Bottom of the lowest band, from local energies, in a hexagonal lattice with space group P6₃22

A particle in the infinite continuum has H = −∇² + V, where

V = 2.5 C₁ + 3 C₂
C₁ = [sin x − sin y − sin(x − y)] sin z
C₂ = [sin(2x − y) − sin(x − 2y) − sin(x + y)] cos z

The coordinates are the phases bᵢ·r of the cell's reciprocal basis, so ∇² = ∂x² + ∂x∂y + ∂y² + 0.5∂z², with energies in units of ħ²b₁²/2m. Reciprocal vectors G = (h, j, l) have integer entries, and |G|² = h² + hj + j² + 0.5l². Bound the least energy E₀, which is measured from V's mean.

Bounds are rounded outwards (lower ones down, upper ones up). Percentages come from the printed numbers.

Term by term V ≥ −(2.5×3 + 3×3) = −16.5, and subdividing the cell proves V ≥ v = −7.8. To improve on E₀ ≥ −7.8, write H = (∇ + ∇S)†·(∇ + ∇S) + ε, with S real and periodic. Here ε = V + ∇²S − |∇S|² is the local energy of exp(−S). The first term is nonnegative and annihilates exp(−S), so min ε ≤ E₀ ≤ max ε (Barta).

Build S from C₁ and C₂. Each symmetrized wave C below has −∇²C = tC, so its coefficient in ∇Cᵢ·∇Cⱼ is that in CᵢCⱼ times (tᵢ + tⱼ − t)/2.

wave | t | size at most
C₁ | 1.5 | 3
C₂ | 3.5 | 3
C₃ = cos x + cos y + cos(x − y) | 1 | 3
C₄ = cos 2z | 2 | 1
C₅ = cos(2x − y) + cos(x − 2y) + cos(x + y) | 3 | 3
C₆ = [cos x + cos y + cos(x − y)] cos 2z | 3 | 3
C₇ = cos 2x + cos 2y + cos(2x − 2y) | 4 | 3
C₈ = [cos(2x − y) + cos(x − 2y) + cos(x + y)] cos 2z | 5 | 3
C₉ = [cos 2x + cos 2y + cos(2x − 2y)] cos 2z | 6 | 3
C₁₀ = cos 3x + cos 3y + cos(3x − 3y) | 9 | 3
C₁₁ = [cos(3x − 2y) − cos(3x − y) − cos(2x − 3y) + cos(2x + y) + cos(x − 3y) − cos(x + 2y)] sin 2z | 9 | 6
C₁₂ = [cos 3x + cos 3y + cos(3x − 3y)] cos 2z | 11 | 3
C₁₃ = cos(4x − 2y) + cos(2x − 4y) + cos(2x + 2y) | 12 | 3
C₁₄ = [cos(4x − 2y) + cos(2x − 4y) + cos(2x + 2y)] cos 2z | 14 | 3

C₁² = 3/4 − (1/2) C₃ − (3/4) C₄ + (1/2) C₅ + (1/2) C₆ − (1/4) C₇ − (1/2) C₈ + (1/4) C₉, so |∇C₁|² = 9/8 − (1/2) C₃ − (3/8) C₄ + (1/8) C₇ + (1/2) C₈ − (3/8) C₉
C₁C₂ = (1/4) C₁₁, so ∇C₁·∇C₂ = −(1/2) C₁₁
C₂² = 3/4 + (3/4) C₄ − (1/2) C₅ − (1/2) C₈ + (1/2) C₁₀ + (1/2) C₁₂ − (1/4) C₁₃ − (1/4) C₁₄, so |∇C₂|² = 21/8 + (15/8) C₄ − C₅ − (1/2) C₈ − (1/2) C₁₀ − C₁₂ + (5/8) C₁₃ + (7/8) C₁₄

For S = s₁C₁ + s₂C₂, ε has mean −1.125 s₁² − 2.625 s₂², and its terms include C₁ times 2.5 − 1.5 s₁ and C₂ times 3 − 3.5 s₂.

The coefficients 5/3 and 6/7 would make ∇²S cancel V. Tuned for a term-by-term estimate, S = 0.29 C₁ + 0.29 C₂ gives
ε = −0.315375 + 2.065 C₁ + 1.985 C₂ + 0.04205 C₃ − 0.12615 C₄ + 0.0841 C₅ − 0.0105125 C₇ + 0.0315375 C₉ + 0.04205 C₁₀ + 0.0841 C₁₁ + 0.0841 C₁₂ − 0.0525625 C₁₃ − 0.0735875 C₁₄.
The waves add up to at most 14.043 in size, so E₀ ≥ −14.36, which is no better than v.

Tuned for the true minimum, S = 0.67 C₁ + 0.47 C₂ gives
ε = −1.084875 + 1.495 C₁ + 1.355 C₂ + 0.22445 C₃ − 0.24585 C₄ + 0.2209 C₅ − 0.0561125 C₇ − 0.114 C₈ + 0.1683375 C₉ + 0.11045 C₁₀ + 0.3149 C₁₁ + 0.2209 C₁₂ − 0.1380625 C₁₃ − 0.1932875 C₁₄.
Subdivision proves −3.93 ≤ ε ≤ 3.9 everywhere.

Since min ε is concave in S, it can be maximized numerically, and then proved by subdivision. The listed waves join S in order of their terms' sizes in the last ε above. The shortfall is measured from the upper end of −3.1566 ≤ E₀ ≤ −3.1565, which Ritz's method and a Schur complement give in 545 fully symmetric functions (the ground state is positive, so it has that symmetry).

waves in S | rounded coefficients of C₁, C₂ | E₀ ≥ | relative shortfall | time
C₁ and C₂ | 0.66, 0.47 | −3.916 | 24% | 0.4 s
+ C₃, C₁₁ | 0.69, 0.46 | −3.841 | 22% | 2.2 s
+ C₅, C₁₂, C₁₄ | 0.76, 0.52 | −3.647 | 16% | 0.7 s
+ C₄, C₆, C₇, C₈, C₉, C₁₀, C₁₃ | 0.87, 0.57 | −3.335 | 5.7% | 0.6 s
+ 14 more from the previous row's ε | 0.91, 0.59 | −3.255 | 3.1% | 1.1 s

Add one wave to C₁ and C₂ and optimize again, for six of the twelve others. C₉ with a rounded coefficient of 0.0055 gives E₀ ≥ −3.889 (removing 3.6% of the shortfall), C₁₁ with 0.015 gives −3.861 (7.2%), C₁₂ with 0.0077 gives −3.870 (6.1%) and C₁₄ with −0.0033 gives −3.897 (2.5%). C₃ and C₅ each remove little or nothing.

Second-order perturbation theory gives −2.5²×(3/4)/1.5 − 3²×(3/4)/3.5 ≈ −5.054, which is provably too low, by about 60% of |E₀|.